Sturmian bounds for H₆⁵⁺ as a piece of the simple cubic lattice

Nuclei 1–6, each of charge 1, are fixed at (0,0,0), (0,1,0), (0,1,1), (1,0,0), (1,0,1) and (1,1,1), in units of 4. An electron in ℝ³, at distances r₁, …, r₆ from them, has H = −½Δ − 1/r₁ − … − 1/r₆ in atomic units. We enclose its ground energy E.

Bounds are rounded outwards (lower ones down, upper ones up). Gaps come from the printed bounds.

The point group D₃d makes all 6 sites equivalent. The table gives the distances Rᵢⱼ, the potential of the other charges Zⱼ, and ⟨H⟩ (rounded up) in each nucleus's own 1s orbital. Distances, overlaps and matrices are shown rounded, but used unrounded.
site | to 1 | to 2 | to 3 | to 4 | to 5 | to 6 | Σ Zⱼ/Rᵢⱼ | 1s energy
1 | 0 | 4 | 5.66 | 4 | 5.66 | 6.93 | 0.998 | −1.49
Site 1 gives E ≤ −1.49, and merging all 6 units of charge gives E ≥ −18.

In the inner product of −½Δ + k²/2, k/rᵢ = Σₙ Pᵢₙ/n, where Pᵢₙ projects on the n² Sturmians of shell n about site i (hydrogen orbitals, all with exponent k). So H ≥ −k²/2 exactly when K = Σ ZᵢPᵢₙ/n is at most k (Birman–Schwinger). Past shell N, replacing 1/n by 1/(N+1) raises K and gives a lower bound on E, while replacing it by 0 gives an upper bound. As Σₙ Pᵢₙ = 1, either leaves a finite matrix.

For N = 1, K ≤ 3 + ½Σ ZᵢPᵢ₁, and that sum's nonzero eigenvalues are those of Mᵢⱼ = S(Rᵢⱼ)Zⱼ, with the overlap S(R) = (1+kR)e^(−kR). For a positive v, the top one lies between the least and greatest (Mv)ᵢ/vᵢ (Collatz–Wielandt). At k = 3.55, S(4) = 1.0×10⁻⁵ and the rest are under 0.0005. Each row sums to 1 + 2×1.0×10⁻⁵ + …, which unrounded is at most 1.001. So K ≤ 3 + 1.001/2 ≤ 3.55, and E ≥ −6.30125.
For the upper bound, K ≥ Σ ZᵢPᵢ₁. At k = 1.13, S(4) = 0.060, S(5.66) = 0.012 and S(6.93) = 0.0035. Each row sums to 1 + 2×0.060 + 2×0.012 + 0.0035, which unrounded is at least 1.148. So K reaches 1.148 ≥ 1.13, and E ≤ −0.63845.

More shells, with k tuned, give these bounds in interval arithmetic. Only functions invariant under D₃d are needed, as the ground state is positive.
N | functions | tail 6/(N+1) | lower | upper | gap/(−E) | time
1 | 1 | 3 | −6.13 | −0.65 | 334% | 10 ms
2 | 4 | 2 | −3.56 | −0.81 | 167% | 10 ms
3 | 10 | 3/2 | −2.54 | −1.07 | 89% | 10 ms
4 | 20 | 6/5 | −2.04 | −1.31 | 44% | 10 ms
6 | 56 | 6/7 | −1.72 | −1.56 | 9.7% | 20 ms
8 | 120 | 2/3 | −1.669 | −1.615 | 3.3% | 30 ms
12 | 364 | 6/13 | −1.652 | −1.635 | 1.0% | 0.1 s
16 | 816 | 6/17 | −1.6478 | −1.6412 | 0.40% | 1.0 s
20 | 1540 | 2/7 | −1.6465 | −1.6428 | 0.23% | 4.1 s
From N = 12 to 20 the gap falls like N^−3.0. The upper bound passes site 1's −1.49 by N = 6. An uncertified Ritz calculation in 294 Gaussians gives −1.6450.

A cut only misprices the weight beyond it. Here, uncertified, are the N = 20 trial state's weights ⟨Pᵢₙ⟩ in percent, the Gaussians' ⟨1/rᵢ⟩ = −∂E/∂Zᵢ, and the same derivative of the N = 2 lower bound.
site | n=1 | 2 | 3 | 4 | 5 | 6 | 7 | n>7 | ⟨1/rᵢ⟩ | at N=2
1 | 9.0 | 8.5 | 12.2 | 18.1 | 19.5 | 13.8 | 7.2 | 11.7 | 0.324 | 1.18
So ⟨−½Δ⟩ ≈ −1.645 + 6×0.324 ≈ 0.30.

Multiplying every length by t, at N = 16, with the nuclear repulsion U ≥ 2.993/t:
t | E | gap/(−E) | E + U at least
0.25 | [−4.9961, −4.9947] | 0.028% | 6.97
0.5 | [−2.9173, −2.9152] | 0.072% | 3.06
0.75 | [−2.0887, −2.0852] | 0.17% | 1.90
1 | [−1.6478, −1.6412] | 0.40% | 1.34
1.25 | [−1.383, −1.369] | 1.0% | 1.01
1.5 | [−1.214, −1.191] | 1.9% | 0.781
2 | [−1.032, −0.977] | 5.6% | 0.464